Saturation field of competing exchange on the stacked maple-leaf lattice, J = (0.4, −2, 1, 0.8)

Spins 1/2 sit on the infinite stacked maple-leaf lattice (identical layers directly above each other). Its 3D cell has six sites (A1 to A6), and A4(0,−1,0) is A4 shifted by (0,−1,0) cells. Each cell's 21 bonds form four symmetry classes:
class 1, J₁ = 0.4: A1–A2, A1–A5, A2–A5, A3–A4, A3–A6, A4–A6 (in a layer, making triangles)
class 2, J₂ = −2: A1–A4(0,−1,0), A2–A6, A3–A5(−1,0,0) (in a layer, making dimers)
class 3, J₃ = 1: A1–A3(1,0,0), A1–A6(0,−1,0), A2–A3, A2–A4(0,−1,0), A4–A5(−1,0,0), A5–A6 (in a layer, making hexagons)
class 4, J₄ = 0.8: A1–A1(0,0,1), A2–A2(0,0,1), A3–A3(0,0,1), A4–A4(0,0,1), A5–A5(0,0,1), A6–A6(0,0,1) (between layers, making chains)
H = Σ J Sᵢ·Sⱼ − h Σ Sᶻᵢ counts each bond once, with ħ = 1. Bound h*, the least h at which the fully polarized state is a ground state.

Bounds are rounded outwards (lower ones down, upper ones up). Gaps come from the printed bounds.

Let p₁, p₂, p₃, p₄ average the singlet projector Π = 1/4 − S·S by class, and n average ν = 1/2 − Sᶻ. A cell's energy exceeds the polarized state's by −2.4 p₁ + 6p₂ − 6p₃ − 4.8 p₄ + 6hn. Since 0 ≤ Πᵢⱼ ≤ νᵢ + νⱼ, and the antiferromagnetic couplings sum to 4.4 at A1, h* ≤ 4.4.

Give a magnon, or one flipped spin, the amplitudes u = −1, −3, 3, −1, 3, −3 on A1, A2, A3, A4, A5, A6, changing sign with each step along the second or third axis. A bond's Π is then (Δu)²/2, and by class Σ(Δu)² is 2 × 2² + 2 × 4² + 2 × 6² = 112, 4, 4 × 4² + 2 × 6² = 136 and 2 × 2² + 4 × 6² = 152. So h* ≥ (0.4 × 112 − 2 × 4 + 136 + 0.8 × 152)/(2 × 38) = 368/95 > 3.873.

This optimized state lies below the polarized one for h under its entry, by interval arithmetic.
state | h* ≥
one magnon, with Bloch phases (120°, 120°, 180°) per cell | 3.932
A search for compact bound states of two, three or four magnons found none that beats one magnon.

Spread the coefficients of −2.4 p₁ + 6p₂ − 6p₃ − 4.8 p₄ + 6hn over a cluster to make an operator W, perhaps with added terms whose weights cancel over equivalent places. If W ≥ 0, then summing its symmetry copies shows that no state lies below the polarized one, so h* ≤ h. Here is one of 12 clusters tried with tuned weights, the best trade-off of bound and simplicity in its size range:
I, A1 with six of its seven neighbours: A1, A3(1,0,0), A5, A2, A4(0,−1,0), A1(0,0,1), A1(0,0,−1)
The table has the best h at which a search by Newton's method certified each, to 0.001, with the number of free weights in brackets.
cluster | sites | equal weights | tuned weights | added pair terms | added three-site terms | gap relative to 3.932 | seconds
I | 7 | 6.035 | 3.933 (9) | 3.933 (21) | 3.933 (35) | 0.025% | 0.7

At h = 3.94, number the sites of I from 1 to 7 and share out these weights evenly:
Π, class 1, total −2.4: −0.58 over 1–3; 0.13 over 1–4; −1.95 over 3–4
Π, class 2, total 6: 3.62 over 1–5; 2.38 over 2–3
Π, class 3, total −6: −2.38 over 1–2; −3.62 over 4–5
Π, class 4, total −4.8: −4.8 over 1–6, 1–7
ν, total 23.64: 7.12 over 1; 2.07 over 2; 1.75 over 3; 4.75 over 4; 3.14 over 5; 4.81 over 6, 7
With 1 to 6 flipped spins, W's lowest levels are 0.0049, 0.16, 1.4, 2.8, 4.7, 13, and no other sector of flipped spins goes below the least of them. Interval Cholesky factorization proves W ≥ 0.0048 outside the polarized state, where it vanishes, so h* ≤ 3.94. The table's 3.933 comes from a separate certificate at that h, with the weights tuned to seven decimals.

The best upper bound is the table's entry for I with tuned weights, whose certificate isn't printed. So 3.932 ≤ h* ≤ 3.933. The two sides are only 0.001 apart.